Moment hierarchy for the mixed-spin (1, 1/2) Heisenberg model on a partly triangle-decorated lonsdaleite lattice, J = (1, 1, 1)

Spins 1 (A sites) and 1/2 (B sites) sit on the infinite lonsdaleite lattice with an extra site joined to both ends of each bond of one kind. Its 3D cell has ten sites (A1 to A4, B1 to B6), and A2(−1,0,0) is A2 shifted by (−1,0,0) cells. Each cell's 20 bonds form three symmetry classes:
class 1, J₁ = 1: A1–A2, A1–A2(−1,0,0), A1–A2(0,1,0), A3–A4, A3–A4(1,0,0), A3–A4(0,−1,0) (original bonds, making sheets)
class 2, J₂ = 1: A1–B1, A1–B2(−1,0,0), A1–B5, A2–B1(0,−1,0), A2–B2, A2–B5, A3–B3, A3–B4, A3–B6, A4–B3(−1,0,0), A4–B4, A4–B6(0,1,0) (making sheets)
class 3, J₃ = 1: A1–A4(0,0,1), A2–A3 (original bonds, making dimers)
H = Σ J Sᵢ·Sⱼ counts each bond once, with ħ = 1. Bound the ground-state energy per site, e.

Bounds and proved ranges are rounded outwards (lower ends down, upper ends up), and a tiny safety margin can shift even round values. Gaps and percentages come from the printed numbers.

Let c₁, c₂, c₃ be the means of ⟨S·S⟩ over each class. Then e = 0.6 c₁ + 1.2 c₂ + 0.2 c₃. Squares give a first bound. Their four-spin terms cancel by S×S = iS, and an unbonded pair is given its extreme S·S.
Let S be A1's spin, and L₁ the sum over A2, A2(−1,0,0), A2(0,1,0), L₂ the sum over B1, B2(−1,0,0), B5 and L₃ the spin of A4(0,0,1). For U = −5.39 S − 0.83 L₁ − L₂ − 0.97 L₃ + iS×(0.83 L₁ + L₂ + 0.97 L₃) and V = 5.39 + S·(0.83 L₁ + L₂ + 0.97 L₃),
  0 ≤ U†·U + V² = 87.1563 + 24.7755 S·L₁ + 29.34 S·L₂ + 28.5471 S·L₃ + 2.0667 L₁² + 4.98 L₁·L₂ + 4.8306 L₁·L₃ + 3L₂² + 5.82 L₂·L₃ + 2.8227 L₃².
On average S·L₁ = 3c₁, S·L₂ = 3c₂, S·L₃ = c₃, L₁² ≤ 12, L₁·L₂ ≤ 3 + 3c₂, L₁·L₃ ≤ 3, L₂² ≤ 3.75, L₂·L₃ ≤ 1.5 and L₃² = 2, so 74.3265 c₁ + 102.96 c₂ + 28.5471 c₃ ≥ −167.0139.
Let S be B1's spin, and L₂ the sum over A1, A2(0,1,0). For U = −1.97 S − 0.5 L₂ + iS×L₂ and V = 0.98 + S·L₂,
  0 ≤ U†·U + V² = 3.871075 + 5.87 S·L₂ + L₂².
On average S·L₂ = 2c₂ and L₂² = 4 + 2c₁, so 2c₁ + 11.74 c₂ ≥ −7.871075.
Multiplying by 0.006966 and 0.04112 and adding gives e ≥ −1.48708 + R, with the remainder R = 0.000002 c₁ + 0.00004 c₂ + 0.00115 c₃ (rounded away from zero). Since c₁ ≥ −2, c₂ ≥ −1 and c₃ ≥ −2, R ≥ −0.00235. So e ≥ −1.4895.

Any state bounds e from above. These repeat a unit along the given cell vectors, perhaps with commuting or disjoint gates on top, so that interval arithmetic can evaluate them on the infinite lattice.
optimized unit | repeated by | e ≤
ten unentangled spins | (1,0,0) (0,1,0) (0,0,1) | −0.875 + 10⁻⁶
ten spins with 20 commuting gates exp(−iθSᶻSᶻ), one a bond, in local axes | (1,0,0) (0,1,0) (0,0,1) | −1.0147
one 10-site cluster | (1,0,0) (0,1,0) (0,0,1) | −0.9655
one 10-site cluster joined by two 3-site gates | (1,0,0) (0,1,0) (0,0,1) | −0.9961

The matrix ⟨P†Q⟩ over any list of operators is positive semidefinite in every state. A ground state averaged over symmetries keeps its energy, so entries can be equated under translations and 24 point operations, and many vanish or coincide by spin symmetries and time reversal. Optimizing over the remaining entries, or moments, is a semidefinite program, whose dual certificate is verified in interval arithmetic. Lists are centred on A1 and B1, with 1 included, and reach is the sum of an operator's sites' distances from the centre, in bonds. For example, with A1, A2, B1 as sites 0 to 2, the matrix's real part, summed over components, includes
P \ Q | S₀ | S₁ | S₂ | iS₀×S₁ | iS₀×S₂
S₀ | 2 | c₁ | c₂ | −c₁ | −c₂
S₁ | c₁ | 2 | ⟨S₁·S₂⟩ | c₁ | 0
S₂ | c₂ | ⟨S₁·S₂⟩ | 3/4 | 0 | c₂
iS₀×S₁ | −c₁ | c₁ | 0 | 4 − c₁ − ⟨(S₀·S₁)²⟩ | 2⟨S₁·S₂⟩ − Re⟨(S₀·S₁)(S₀·S₂)⟩
iS₀×S₂ | −c₂ | 0 | c₂ | 2⟨S₁·S₂⟩ − Re⟨(S₀·S₁)(S₀·S₂)⟩ | 1 − (1/2)c₂

rung | operators added (how many at each centre) | moments | e ≥ | relative gap to −1.0147 | uncertified c₁, c₂, c₃ | seconds
1 | Sᵢ to reach 1 (8+3) | 8 | −1.8251 | 80% | −1.63, −0.37, −2.00 | <0.1
2 | Sᵢ to reach 3 (81+45) | 135 | −1.8251 | 80% | −1.62, −0.38, −2.00 | <0.1
3 | Sᵢ·Sⱼ on bonds to reach 4 (40+17) | 231 | −1.8251 | 80% | −1.63, −0.37, −2.00 | 0.1
4 | Sᵢ×Sⱼ on bonds to reach 3 (31+13) | 349 | −1.1816 | 16% | −0.88, −0.35, −1.17 | 0.2
5 | rank-2 SᵢSⱼ on bonds to reach 3 (31+13) | 349 | −1.1816 | 16% | −0.88, −0.35, −1.17 | 0.2
6 | products of spins two steps apart to reach 2 (117+30) | 927 | −1.1486 | 13% | −0.89, −0.32, −1.16 | 0.8
7 | three-spin products to reach 2 (84+4) | 1377 | −1.1232 | 11% | −0.89, −0.29, −1.18 | 2
8 | Sᵢ×Sⱼ on bonds to reach 4 (40+17); rank-2 SᵢSⱼ on bonds to reach 4 (40+17); products of spins two steps apart to reach 3 (162+60); three-spin products to reach 4 (228+84) | 4194 | −1.1113 | 9.5% | −0.90, −0.28, −1.17 | 25
Rank 2 is the symmetric traceless part of the tensor product, and pairs two steps apart get all three products. Three-spin products live on connected triples, as Sᵢ(Sⱼ·Sₖ) and Sᵢ·(Sⱼ×Sₖ). The levels of a two-arm star require c₁ + c₃ ≥ −3, but rungs 1, 2 and 3 have −3.63, −3.62 and −3.63. Rung 4 has −2.05. Here and below, a list inherits the bound of any list that it contains, where that is higher than its own solve gave.

Starting from rung 7's −1.1232, each group of operators is either dropped or extended by one shell, and the extensions' gains were used to choose rung 8:
operators | e ≥ if dropped | next reach (how many) | moments | e ≥ if extended
Sᵢ | −1.1821 | 4 (173+111) | 2501 | −1.1217
Sᵢ·Sⱼ on bonds | −1.1358 | 5 (103+49) | 1834 | −1.1229
Sᵢ×Sⱼ on bonds | −1.2129 | 4 (40+17) | 1521 | −1.1230
rank-2 SᵢSⱼ on bonds | −1.1233 | 4 (40+17) | 1521 | −1.1232
products of spins two steps apart | −1.1451 | 3 (162+60) | 1754 | −1.1204
three-spin products | −1.1486 | 3 (168+44) | 2259 | −1.1184
Dropping Sᵢ×Sⱼ on bonds costs most, 0.0897 or 83% of that rung's gap. Of the extensions that were run, that of three-spin products gains most, 0.0048 or 4.4% of that rung's gap.

Rung 8 raises the −1.4895 worked out above to −1.1113, with a separate certificate that isn't printed. So −1.1113 ≤ e ≤ −1.0147, which is 0.1397 to 0.2363 below the unentangled state's −0.875. Minimizing and maximizing a mean under rung 7 and e ≤ −1.0147 bounds it too.
symmetry-averaged mean | rung 8, uncertified | best trial state | proved range
c₁ | −0.895 | −0.932 | −1.213 to −0.245
c₂ | −0.283 | −0.195 | −0.517 to −0.066
c₃ | −1.171 | −1.106 | −1.670 to −0.366 (valid, but the solve stopped short)
S·S on A1–B2 (2 steps) | 0.105 | not run | −0.277 to 0.354
S·S on A1–B4(0,0,1) (2 steps) | 0.195 | not run | −0.352 to 0.469
S·S on A1–A4 (3 steps) | −0.610 | not run | ≥ −1.515
S·S on A1–B4 (3 steps) | −0.049 | not run | not run
S·S on A1–B3(−1,1,1) (4 steps) | 0.085 | not run | not run

At other values of J₃, rung 7 and a state with commuting gates, its repeating unit and angles chosen afresh for each row, give these bounds, beside the rung's uncertified means:
J₃ | e ≥ | e ≤ | relative gap | c₁ | c₂ | c₃ | S·S on A1–B2
0.25 | −0.9715 | −0.8642 | 12% | −0.95 | −0.30 | −0.78 | 0.16
0.5 | −1.0152 | −0.9107 | 11% | −0.94 | −0.30 | −0.96 | 0.15
0.75 | −1.0664 | −0.9610 | 11% | −0.92 | −0.29 | −1.09 | 0.15
1.25 | −1.1845 | −1.0714 | 11% | −0.87 | −0.29 | −1.26 | 0.15
1.5 | −1.2493 | −1.1310 | 10% | −0.84 | −0.29 | −1.33 | 0.15
2 | −1.3879 | −1.2569 | 10% | −0.78 | −0.29 | −1.44 | 0.16